A rotor, row by row in Fourier space

(a) A particle on a ring has H = p² + V on 2π-periodic functions, with p = −i d/dθ and V = −2 cos θ − cos 3θ. Enclose its lowest energy E₀.
(b) As in (a), with H = (p − 1/4)² + V.
(c) As in (a), with H = (p − 1/3)² + V.

Bounds are rounded outwards (lower ones down, upper ones up). Gaps and percentages come from the rounded numbers as printed.

(a) On e^(inθ), H has the diagonal dₙ = n², with −1 at distance 1 and −1/2 at distance 3. For weights wₙ > 0, 2|ab| ≤ ta² + b²/t with t = wₘ/wₙ on each link shows that H ≥ E if (dₙ − E)wₙ ≥ Σ|Hₙₘ|wₘ, summed over m ≠ n, in every row. Start from w = 1 and raise the weights to the least integers that work.

For E = −3/2 the weights are 2, 4, 6, 4, 2 at n = −2, …, 2, and by symmetry half the rows suffice:
  n = 0: (3/2)·6 = 9 ≥ (4 + 4) + (1/2)(1 + 1) = 9
  n = 1: (5/2)·4 = 10 ≥ (6 + 2) + (1/2)(2 + 1) = 19/2
  n = 2: (11/2)·2 = 11 ≥ (4 + 1) + (1/2)(4 + 1) = 15/2
Further out w = 1, the left side is at least 21/2 and the right at most 13/2. So E₀ ≥ −3/2 = −1.5.

For E = −5/4 the weights are 3, 7, 21, 36, 21, 7, 3 at n = −3, …, 3, and by symmetry half the rows suffice:
  n = 0: (5/4)·36 = 45 ≥ (21 + 21) + (1/2)(3 + 3) = 45
  n = 1: (9/4)·21 = 189/4 ≥ (36 + 7) + (1/2)(7 + 1) = 47
  n = 2: (21/4)·7 = 147/4 ≥ (21 + 3) + (1/2)(21 + 1) = 35
  n = 3: (41/4)·3 = 123/4 ≥ (7 + 1) + (1/2)(36 + 1) = 53/2
Further out w = 1, the left side is at least 69/4 and the right at most 15. So E₀ ≥ −5/4 = −1.25.

The amplitudes 1, 2, 7, 12, 7, 2, 1 from n = −3 give E₀ ≤ [9 + 16 + 49 + 49 + 16 + 9 − 2(2 + 14 + 84 + 84 + 14 + 2) − (12 + 14 + 14 + 12)]/(1 + 4 + 49 + 144 + 49 + 4 + 1) = −76/63 < −1.206.

So −1.250 ≤ E₀ ≤ −1.206, a gap of 2.5% of the zero-point energy (1.78). Numerically (uncertified) E₀ ≈ −1.2205. On the same scale the lower bounds −1.500 and −1.250 miss it by 16% and 1.7%, and the upper by 0.81%.

(b) On e^(inθ), H has the diagonal dₙ = (n − 1/4)², with −1 at distance 1 and −1/2 at distance 3.

For E = −3/2 the weights are 2, 4, 8, 7, 3 at n = −2, …, 2:
  n = −2: (105/16)·2 = 105/8 ≥ (1 + 4) + (1/2)(1 + 7) = 9
  n = −1: (49/16)·4 = 49/4 ≥ (2 + 8) + (1/2)(1 + 3) = 12
  n = 0: (25/16)·8 = 25/2 ≥ (4 + 7) + (1/2)(1 + 1) = 12
  n = 1: (33/16)·7 = 231/16 ≥ (8 + 3) + (1/2)(2 + 1) = 25/2
  n = 2: (73/16)·3 = 219/16 ≥ (7 + 1) + (1/2)(4 + 1) = 21/2
Further out w = 1, the left side is at least 145/16 and the right at most 17/2. So E₀ ≥ −3/2 = −1.5.

For E = −5/4 the weights are 3, 7, 21, 45, 34, 12, 5, 2 at n = −3, …, 4:
  n = −3: (189/16)·3 = 567/16 ≥ (1 + 7) + (1/2)(1 + 45) = 31
  n = −2: (101/16)·7 = 707/16 ≥ (3 + 21) + (1/2)(1 + 34) = 83/2
  n = −1: (45/16)·21 = 945/16 ≥ (7 + 45) + (1/2)(1 + 12) = 117/2
  n = 0: (21/16)·45 = 945/16 ≥ (21 + 34) + (1/2)(3 + 5) = 59
  n = 1: (29/16)·34 = 493/8 ≥ (45 + 12) + (1/2)(7 + 2) = 123/2
  n = 2: (69/16)·12 = 207/4 ≥ (34 + 5) + (1/2)(21 + 1) = 50
  n = 3: (141/16)·5 = 705/16 ≥ (12 + 2) + (1/2)(45 + 1) = 37
  n = 4: (245/16)·2 = 245/8 ≥ (5 + 1) + (1/2)(34 + 1) = 47/2
Further out w = 1, the left side is at least 309/16 and the right at most 15. So E₀ ≥ −5/4 = −1.25.

The amplitudes 1, 2, 6, 13, 10, 3, 1 from n = −3 give E₀ ≤ [169/16 + 81/4 + 225/4 + 169/16 + 225/4 + 441/16 + 121/16 − 2(2 + 12 + 78 + 130 + 30 + 3) − (13 + 20 + 18 + 13)]/(1 + 4 + 36 + 169 + 100 + 9 + 1) = −77/64 < −1.203.

So −1.250 ≤ E₀ ≤ −1.203, a gap of 2.6% of the zero-point energy (1.78). Numerically (uncertified) E₀ ≈ −1.2187. On the same scale the lower bounds −1.500 and −1.250 miss it by 16% and 1.8%, and the upper by 0.88%.

(c) On e^(inθ), H has the diagonal dₙ = (n − 1/3)², with −1 at distance 1 and −1/2 at distance 3.

For E = −3/2 the weights are 2, 3, 6, 5, 2 at n = −2, …, 2:
  n = −2: (125/18)·2 = 125/9 ≥ (1 + 3) + (1/2)(1 + 5) = 7
  n = −1: (59/18)·3 = 59/6 ≥ (2 + 6) + (1/2)(1 + 2) = 19/2
  n = 0: (29/18)·6 = 29/3 ≥ (3 + 5) + (1/2)(1 + 1) = 9
  n = 1: (35/18)·5 = 175/18 ≥ (6 + 2) + (1/2)(2 + 1) = 19/2
  n = 2: (77/18)·2 = 77/9 ≥ (5 + 1) + (1/2)(3 + 1) = 8
Further out w = 1, the left side is at least 155/18 and the right at most 13/2. So E₀ ≥ −3/2 = −1.5.

For E = −5/4 the weights are 3, 7, 21, 48, 40, 14, 5, 2 at n = −3, …, 4:
  n = −3: (445/36)·3 = 445/12 ≥ (1 + 7) + (1/2)(1 + 48) = 65/2
  n = −2: (241/36)·7 = 1687/36 ≥ (3 + 21) + (1/2)(1 + 40) = 89/2
  n = −1: (109/36)·21 = 763/12 ≥ (7 + 48) + (1/2)(1 + 14) = 125/2
  n = 0: (49/36)·48 = 196/3 ≥ (21 + 40) + (1/2)(3 + 5) = 65
  n = 1: (61/36)·40 = 610/9 ≥ (48 + 14) + (1/2)(7 + 2) = 133/2
  n = 2: (145/36)·14 = 1015/18 ≥ (40 + 5) + (1/2)(21 + 1) = 56
  n = 3: (301/36)·5 = 1505/36 ≥ (14 + 2) + (1/2)(48 + 1) = 81/2
  n = 4: (529/36)·2 = 529/18 ≥ (5 + 1) + (1/2)(40 + 1) = 53/2
Further out w = 1, the left side is at least 721/36 and the right at most 15. So E₀ ≥ −5/4 = −1.25.

The amplitudes 1, 2, 6, 14, 12, 4, 1 from n = −3 give E₀ ≤ [100/9 + 196/9 + 64 + 196/9 + 64 + 400/9 + 64/9 − 2(2 + 12 + 84 + 168 + 48 + 4) − (14 + 24 + 24 + 14)]/(1 + 4 + 36 + 196 + 144 + 16 + 1) = −2150/1791 < −1.200.

So −1.250 ≤ E₀ ≤ −1.200, a gap of 2.8% of the zero-point energy (1.78). Numerically (uncertified) E₀ ≈ −1.2177. On the same scale the lower bounds −1.500 and −1.250 miss it by 16% and 1.8%, and the upper by 0.99%.